Moment bounds for a ligand-bridged ring of ions of spin 1, 1/2 and 1/2, with an extra electron

The cluster has seven orbitals and 11 electrons, with model parameters in eV:
- ion A: orbitals d₁ and d₂ at ε = −8; U = 6, J = 1
- ligands L, M and P: orbital p at ε = 0; no interaction
- ions B and C: orbital d₁ at ε = −4; U = 6
Each atom has Σ εᵢnᵢ + U Σ nᵢ↑nᵢ↓, plus Kanamori's (U − 5J/2)nᵢnⱼ − 2J Sᵢ·Sⱼ + J(c†ᵢ↑c†ᵢ↓cⱼ↓cⱼ↑ + h.c.) for each pair of its orbitals. The hopping −t Σσ (c†ᵢσ cⱼσ + h.c.) has t = 1 for A(d₁)–L(p), B(d₁)–L(p), B(d₁)–M(p), C(d₁)–M(p), C(d₁)–P(p) and A(d₁)–P(p); t = −0.5 for L(p)–M(p), M(p)–P(p) and P(p)–L(p).

E(S) is this finite model's lowest energy with total spin S, measured from −19 eV, the rounded minimum without hopping. Do high-degree operators on single atoms or bilinears between atoms give the better lower bound?

Bounds are rounded outwards (lower ones down, upper ones up). Gaps and percentages come from the printed numbers, and those marked ≤ are rounded up.

Writing n(s) for n electrons with spin s, the interacting atoms have these lowest energies at and near their fillings:
- A: 1(1/2) at −8; 2(0) at −11; 2(1) at −13; 3(1/2) at −11
- B and C: 0(0) at 0; 1(1/2) at −4; 2(0) at −2

Without hopping, a lowest state has 2(1) on A, 2(0) on L, 1(1/2) on B, 2(0) on M, 2(0) on C and 2(0) on P, at −13 − 4 − 2. With it, numerical eigenvectors give E(1/2) ≤ −2.7784 and E(3/2) ≤ −1.9350. For certified lower bounds we minimize ⟨H⟩ over symmetric moments that make ⟨X†Y⟩ positive semidefinite for X and Y in one list for the whole cluster, in a state annihilated by Σnᵢ − 11, by the total Sᶻ − S and S⁺, and by operators that lead to an impossible sector. The list always has 1, c, c† and the bilinears within each atom.

One route adds the bilinears between atoms, which gives the D, Q and G conditions. The other makes each interacting atom's density matrix positive, and adds the spin-½ parts of its cubic operators c†cc and quintic ones c†c†ccc, with adjoints, in which just one orbital, a hopping one, appears an odd number of times. For example, with A's orbitals numbered in order, the commutator of c₁↑ with that atom's energy is −8c₁↑ + 6n₁↓c₁↑ + 3n₂↑c₁↑ + 4n₂↓c₁↑ − S⁻₂c₁↓ + c†₁↓c₂↓c₂↑. Spin dressing adds Sᶻc↑ + S⁻c↓, with an ion's spin and another atom's hopping electron.

constraints | moments for each S | seconds | E(1/2) ≥ | E(3/2) ≥ | gap/|E(1/2)|
atomic density matrices | 114, 114 | 0.3 | −3.474 | −2.199 | 25%
those + cubic | 158, 158 | 0.3 | −2.949 | −1.9750 | 6.1%
those + cubic + quintic | 190, 190 | 0.5 | −2.885 | −1.9750 | 3.8%
DQG | 595, 595 | 2.5 | −2.8063 | −1.9351 | 1.0%
DQG + atomic density matrices | 600, 600 | 6.6 | −2.7893 | −1.9351 | 0.39%
both routes | 642, 642 | 6.3 | −2.7819 | −1.9351 | 0.13%
both + spin dressing | 860, 860 | 11 | −2.7809 | −1.9351 | 0.090%

For the doublet, which hopping takes down to −2.78 eV, the atomic route leaves 3.8 times the gap that DQG does. The trial states put the quartet 843.4 meV above the doublet, and the table proves at least 843.3 meV. These are some uncertified optimal moments for S = 1/2, each rounded on its own, where a hop is Σσ (c†c + h.c.).

mean of | first row | with cubic | DQG | last row | trial state, symmetrized
electrons in A(d₁) | 1.000 | 1.285 | 1.570 | 1.610 | 1.635
electrons in A(d₂) | 2.000 | 1.535 | 1.058 | 1.044 | 1.000
electrons in L(p) | 1.729 | 1.740 | 1.744 | 1.736 | 1.735
electrons in B(d₁) | 1.433 | 1.502 | 1.579 | 1.578 | 1.589
electrons in M(p) | 1.675 | 1.696 | 1.727 | 1.718 | 1.719
spin squared on A | 0.750 | 0.921 | 1.171 | 1.145 | 1.171
spin squared on B | 0.425 | 0.368 | 0.309 | 0.309 | 0.301
hop A(d₁)–L(p) | 0.852 | 0.668 | 0.575 | 0.581 | 0.580
hop L(p)–B(d₁) | 0.548 | 0.598 | 0.617 | 0.628 | 0.627
hop L(p)–M(p) | −0.433 | −0.476 | −0.514 | −0.533 | −0.538
hop L(p)–P(p) | −0.540 | −0.487 | −0.497 | −0.518 | −0.525
spin product of A and B | −0.101 | −0.129 | −0.124 | −0.114 | −0.117

Scaling every hopping changes the comparison as follows.

S | factor | E(S) ≤ | with cubic | gap | DQG | gap
1/2 | 0.25 | −0.1961 | −0.2039 | 4.0% | −0.508 | 159%
1/2 | 0.5 | −0.7941 | −0.8458 | 6.5% | −0.968 | 22%
1/2 | 2 | −7.83421 | −8.021 | 2.4% | −7.83424 | ≤0.01%
1/2 | 4 | −19.19318 | −19.313 | 0.62% | −19.19319 | ≤0.01%
3/2 | 0.25 | −0.16179 | −0.1648 | 1.9% | −0.16180 | ≤0.01%
3/2 | 0.5 | −0.60610 | −0.6183 | 2.0% | −0.60611 | ≤0.01%
3/2 | 2 | −5.37228 | −5.37229 | ≤0.01% | −5.37229 | ≤0.01%
3/2 | 4 | −13.08030 | −13.08033 | ≤0.01% | −13.08031 | ≤0.01%